The order of the low levels of two electrons on five charges 5/4 (centred tetrahedron, R = 1.5 bohr)

Two electrons move in the continuum around fixed point charges: X(2), X(3), X(4) and X(5) form a regular tetrahedron, at a distance R from X(1) at its centre, where R = 1.5. In atomic units Ĥ = h₁ + h₂ + 1/r₁₂, with h = −∇²/2 − (5/4)/r_X(1) − (5/4)/r_X(2) − (5/4)/r_X(3) − (5/4)/r_X(4) − (5/4)/r_X(5). Energies omit the Coulomb energy among the centres, 4·(25/16)/1.5 + 6·(25/16)/2.4495 ≈ 7.994. The point group is Td, with X(1) at (0, 0, 0) and X(2) at (0.87, 0.87, 0.87) and the others placed by symmetry. Levels are numbered 1¹A₁, 2¹A₁, … in each sector. How much of their order can be proved?

Bounds are rounded outwards (lower ones down, upper ones up). Gaps come from the printed numbers.

The states of h below −1 are counted by the eigenvalues above 1 of its Birman–Schwinger kernel. Expanding that in 1425 Sturmians, with a bound on the rest, shows that eigenvalue number 27 is at most 0.954, so there are only 26: 4×a₁ + 5×t₂ + 2×e + t₁. Gaussian orbitals |i⟩ approximate those, and 2×t₂ + 2×a₁ + e more allow for correlation. Bounds on their residuals prove h ≥ Σ eᵢ|i⟩⟨i| − 1(1 − P), where P projects on all 36. These are the main ones used below, with their radius about the centre of charge, their mean inverse distance from each kind of centre (which shows where they sit) and their e:

orbital | √⟨r²⟩ | ⟨1/r_X(1)⟩ | ⟨1/r_X(2)⟩ | e
1a₁ | 1.10 | 1.41 | 0.68 | −4.056
1t₂ | 1.67 | 0.72 | 0.70 | −2.950
2a₁ | 2.00 | 0.99 | 0.58 | −2.322
2t₂ | 2.13 | 0.56 | 0.53 | −1.948
1e | 2.4 | 0.50 | 0.46 | −1.770
3t₂ | 3.2 | 0.44 | 0.38 | −1.490
3a₁ | 3.1 | 0.44 | 0.44 | −1.423

Without repulsion a configuration has its bare energy, the sum of its e. A state with an electron outside P is only known to lie above −4.056 − 1 = −5.056, a ceiling on every bound from these orbitals. Bazley's projection restores part of the repulsion: by Cauchy–Schwarz, 1/r₁₂ is at least the operator that is (Q r₁₂ Q)⁻¹ on a set Q of configurations and 0 elsewhere, so that replacement lowers every level. Here Q holds all 1296 products, and the true Ĥ in the same space gives upper bounds (47 s). Each gap is relative to the level's distance below the one-electron ion at −4.056.

level | leading configuration (uncertified) | its bare energy | lower | upper | gap
1¹A₁ | (1a₁)² 96% | −4.056 − 4.056 = −8.112 | −7.311 | −7.279 | 0.99%
1³T₂ | 1a₁ 1t₂ 99% | −4.056 − 2.950 = −7.006 | −6.479 | −6.471 | 0.33%
1¹T₂ | 1a₁ 1t₂ 95% | −4.056 − 2.950 = −7.006 | −6.335 | −6.306 | 1.3%
1³A₁ | 1a₁ 2a₁ 98% | −4.056 − 2.322 = −6.378 | −5.877 | −5.866 | 0.61%
2¹A₁ | 1a₁ 2a₁ 86% | −4.056 − 2.322 = −6.378 | −5.734 | −5.686 | 2.9%
2¹T₂ | 1a₁ 2t₂ 81% | −4.056 − 1.948 = −6.004 | −5.537 | −5.520 | 1.2%
2³T₂ | 1a₁ 2t₂ 97% | −4.056 − 1.948 = −6.004 | −5.533 | −5.517 | 1.1%
1¹E | (1t₂)² 69% | −2.950 − 2.950 = −5.900 | −5.474 | −5.467 | 0.50%
1³T₁ | (1t₂)² 98% | −2.950 − 2.950 = −5.900 | −5.444 | −5.436 | 0.58%
1³E | 1a₁ 1e 97% | −4.056 − 1.770 = −5.826 | −5.391 | −5.377 | 1.1%
2¹E | 1a₁ 1e 65% | −4.056 − 1.770 = −5.826 | −5.336 | −5.311 | 2.0%
3¹T₂ | (1t₂)² 71% | −2.950 − 2.950 = −5.900 | −5.285 | −5.245 | 3.4%
3¹A₁ | (1t₂)² 68% | −2.950 − 2.950 = −5.900 | −5.226 | −5.190 | 3.2%
3³T₂ | 1a₁ 3t₂ 97% | −4.056 − 1.490 = −5.546 | −5.197 | −5.178 | 1.7%
4¹T₂ | 1a₁ 3t₂ 88% | −4.056 − 1.490 = −5.546 | −5.171 | −5.133 | 3.5%
2³A₁ | 1a₁ 3a₁ 94% | −4.056 − 1.423 = −5.479 | −5.124 | −5.103 | 2.0%

The same calculation puts every other level at −5.081 or above, so exactly 3·1 + 2·2 + 6·3 + 1·6 + 4·9 = 67 states lie lower, counting each level's spin and spatial degeneracy. The proved order is 1¹A₁ < 1³T₂ < 1¹T₂ < 1³A₁ < 2¹A₁ < {2¹T₂, 2³T₂} < 1¹E < 1³T₁ < 1³E < 2¹E < 3¹T₂ < {3¹A₁, 3³T₂} < 4¹T₂ < 2³A₁, with overlapping enclosures in braces. Repulsion puts 2¹E below 3¹A₁, although 1a₁ 1e starts 0.074 above (1t₂)².

Separate Temple–Lehmann bounds with correlated Gaussians narrow 1¹A₁ to [−7.2829741, −7.2828915], 1³T₂ to [−6.4722367, −6.4721679], 1¹T₂ to [−6.310833, −6.310680] and 2¹A₁ to [−5.6967, −5.6937].

Where one configuration makes up at least half of both a triplet and a singlet of the same symmetry, the best of these enclosures test Hund's rule. The means are those of the pure configuration in each spin:

configuration | levels | ⟨r₁₂⟩ | ⟨1/r₁₂⟩ | singlet − triplet | lower level
1a₁ 1t₂ | 1³T₂, 1¹T₂ | 2.06, 1.66 | 0.552, 0.774 | [0.1613349, 0.1615567] | triplet
1a₁ 2a₁ | 1³A₁, 2¹A₁ | 2.16, 2.02 | 0.532, 0.774 | [0.1693, 0.1833] | triplet
1a₁ 2t₂ | 2³T₂, 2¹T₂ | 2.27, 2.21 | 0.509, 0.570 | [−0.020, 0.013] | undecided
1a₁ 1e | 1³E, 2¹E | 2.45, 2.42 | 0.472, 0.508 | [0.041, 0.080] | triplet
1a₁ 3t₂ | 3³T₂, 4¹T₂ | 3.16, 3.13 | 0.380, 0.430 | [0.007, 0.064] | triplet